Electrons at fillings 1/6, 3/10 and 1/2 of the n = 2 Landau level, in a square quantum well

Spin-polarized electrons on the infinite plane are confined to the n = 2 Landau level, with ν particles per flux quantum. Lengths are in magnetic lengths ℓ, and energies in e²/ℓ. The heights z and z′ are averaged over the lowest subband of a well of width 3, with density ∝ sin²(πz/3). The pair potential is v(r) = ⟨1/√(r² + (z − z′)²)⟩, with transform v̂(k) = (2π/k)⟨exp(−k|z − z′|)⟩. The level's form factor is F = 1 − x + (1/8)x², with x = k². We bound ε, the least interaction energy per particle less the uniform mean field, in this projected model.

Bounds are rounded outwards: lower ones and their terms down, and upper ones (the trial states' energies) up. Gaps and percentages come from the printed numbers.

The guiding centres Rⱼ have a structure factor s = ⟨|Σⱼ exp(ik·Rⱼ)|²⟩/N ≥ 0, averaged over angles and without the mean density's peak. Write x = k² and [f] = ∫s f exp(−x/2) dx. A particle has on average aₘ = 2ν − 2(−1)ᵐ + [Lₘ] ≥ 0 partners of relative angular momentum m, with Laguerre's Lₘ(x). The statistics make aₘ = 0 for even m. With U = (1 − x + (1/8)x²)² v̂/(4π), ε = ε₀ + [U]/2, where ε₀ = −½∫U exp(−x/2) dx = −0.26346, rounded down. Since s ≥ 0, any W ≤ U has [W] ≤ [U]. A certificate is a W whose moment the constraints bound from below. Interval arithmetic proves each inequality for all x > 0.

Those are the pair constraints. For three-fermion operators O, ⟨O†O + OO†⟩ ≥ 0 gives matrix conditions on the same unknowns. T2 is for a pair with odd m and a hole with angular momentum j about it, up to some m + j. Its diagonal is aₘ/4 + [ψ] ≥ 1, where ψ = 2(i!/(i + l)!) xˡ Lᵢ⁽ˡ⁾(x)² exp(−x/2), i = min(m, j) and l = |m − j|. T1 is for three particles, up to some total angular momentum, and starts with 3a₁ + a₃ ≥ 16 − 16/(3ν).

ν = 1/6.
W = 0.0476L₀ + 0.0067L₁ + 0.0223L₂ + 0.0177L₃ + 0.0283L₄ + 0.0123L₅ + 0.0045L₆ + 0.0014L₇ = 0.1408 − 0.3159x + 0.4651x²/2 − 0.3929x³/6 + 0.2063x⁴/24 − 0.0687x⁵/120 + 0.0143x⁶/720 − 0.0014x⁷/5040 ≤ U

x | 0.5 | 1.3 | 2 | 4.5 | 7 | 10.2 | 15
U | 0.1349 | 0.0019 | 0.0436 | 0.0845 | 0.0010 | 0.6341 | 6.129
W | 0.0333 | 0.0018 | 0.0358 | 0.0842 | −0.0119 | 0.6332 | 5.911

So [W] = 0.1292 − 0.2816ν + 0.0067a₁ + 0.0177a₃ + 0.0123a₅ + 0.0014a₇, and ε ≥ −0.26346 + 0.04113 = −0.22233.

ν = 3/10. Use T2 for m = 3 and j = 2, with ψ = (2/3)x(3 − 3x + (1/2)x²)² exp(−x/2). The optimum with pair constraints alone violates it, with a₃/4 + [ψ] = 0.788.
W = 0.03131L₀ + 0.0104L₂ + 0.01459L₃ + 0.02233L₄ + 0.00541L₅ + 0.0166ψ = 0.08404 − 0.18094x + 0.24225x²/2 − 0.15801x³/6 + 0.04938x⁴/24 − 0.00541x⁵/120 + 0.0166ψ ≤ U

x | 0.5 | 1.2 | 2 | 4.1 | 7.1 | 10 | 15
U | 0.1349 | 0.0001 | 0.0436 | 0.0971 | 0.0025 | 0.5462 | 6.129
W | 0.0321 | 0.0001 | 0.0356 | 0.0971 | 0.0023 | 0.5133 | 6.125

So [W] = 0.10468 − 0.16808ν + 0.01044a₃ + 0.00541a₅ + 0.0166(a₃/4 + [ψ] − 1), and ε ≥ −0.26346 + 0.02712 = −0.23634.

ν = 1/2. Use T2 for m = 1 and j = 1, with ψ = 2(1 − x)² exp(−x/2). The optimum with pair constraints alone violates it, with a₁/4 + [ψ] = 0.822.
W = 0.0134L₀ + 0.007525L₁ + 0.0069L₂ + 0.0141L₄ + 0.0031L₅ + 0.0301ψ = 0.045025 − 0.093225x + 0.1225x²/2 − 0.0874x³/6 + 0.0296x⁴/24 − 0.0031x⁵/120 + 0.0301ψ ≤ U

x | 0.5 | 1.2 | 2 | 4 | 5.8 | 10 | 15.6
U | 0.1349 | 0.0001 | 0.0436 | 0.0994 | 0.0256 | 0.5462 | 7.413
W | 0.0237 | −2×10⁻⁶ | 0.0281 | 0.0825 | 0.0251 | 0.4540 | 7.376

So [W] = 0.07765 − 0.09005ν + 0.0031a₅ + 0.0301(a₁/4 + [ψ] − 1), and ε ≥ −0.26346 + 0.01631 = −0.24715.

Upper bounds come from Hartree–Fock states. Uniform occupation gives νε₀, and each density wave adds its direct energy less its exchange.

State | ν = 1/6 | ν = 3/10 | ν = 1/2
uniform occupation | −0.0439 | −0.0790 | −0.1317
stripes | −0.1814 (period 6.4) | −0.2064 (period 6.2) | −0.2269 (period 6.2)
triangular Wigner crystal | −0.2064 | −0.2036 | −0.2169
triangular crystal of 2-particle bubbles | −0.1829 | −0.2182 | −0.2220
triangular crystal of 3-particle bubbles | −0.1311 | −0.2066 | −0.2274
triangular crystal of 4-particle bubbles | – | −0.1808 | −0.2261

Optimized lower bounds follow, first from the pair constraints up to a given m, and last with one group of them left out.

Constraints | ν = 1/6 | ν = 3/10 | ν = 1/2 | Time
s ≥ 0 alone | −0.2635 | −0.2635 | −0.2635 | –
m ≤ 1 | −0.2635 | −0.2635 | −0.2635 | 0.09 s
m ≤ 3 | −0.2635 | −0.2635 | −0.2635 | 0.09 s
m ≤ 5 | −0.2284 | −0.2391 | −0.2494 | 0.04 s
m ≤ 7 | −0.2221 | −0.2366 | −0.2493 | 0.05 s
m ≤ 11 | −0.2211 | −0.2365 | −0.2492 | 0.08 s
m ≤ 15 | −0.2210 | −0.2364 | −0.2491 | 0.08 s
m ≤ 19 | −0.2208 | −0.2364 | −0.2491 | 0.1 s
pairs and T1 to 15 | −0.2208 | −0.2364 | −0.2433 | 0.2 s
pairs and T2 to 4 | −0.2208 | −0.2361 | −0.2466 | 0.2 s
pairs and T2 to 10 | −0.2207 | −0.2341 | −0.2433 | 0.3 s
pairs and T1 to 15 and T2 to 16 | −0.2203 | −0.2330 | −0.2416 | 1.0 s
m ≤ 19 without the statistics' zeros | −0.2210 | −0.2366 | −0.2493 | –
m ≤ 19 without aₘ ≥ 0 | −0.2398 | −0.2436 | −0.2493 | –

With gaps relative to the best trial state's gain over uniform occupation:
At ν = 1/6, −0.2203 ≤ ε ≤ −0.2064 (8.6%); T1 and T2 close 3.5% of the gap that pairs leave.
At ν = 3/10, −0.2330 ≤ ε ≤ −0.2182 (11%); T1 and T2 close 19% of the gap that pairs leave.
At ν = 1/2, −0.2416 ≤ ε ≤ −0.2274 (15%); T1 and T2 close 35% of the gap that pairs leave.

The first amplitudes at the relaxations' optima are uncertified, and 0 means under 0.0005.

m | 1 | 3 | 5 | 7
pseudopotential Vₘ | 0.337 | 0.291 | 0.243 | 0.200
ν = 1/6: aₘ with pair constraints | 0 | 0 | 0 | 0
with T1 and T2 | 0 | 0 | 0 | 0
in the best trial state | 0.003 | 0.05 | 0.29 | 0.81
ν = 3/10: aₘ with pair constraints | 1.04 | 0 | 0 | 0.48
with T1 and T2 | 1.05 | 0 | 0.05 | 2.23
in the best trial state | 1.02 | 0.20 | 0.74 | 1.33
ν = 1/2: aₘ with pair constraints | 2.11 | 0.88 | 0 | 5.42
with T1 and T2 | 1.86 | 1.24 | 1.11 | 2.55
in the best trial state | 1.71 | 1.52 | 1.71 | 2.18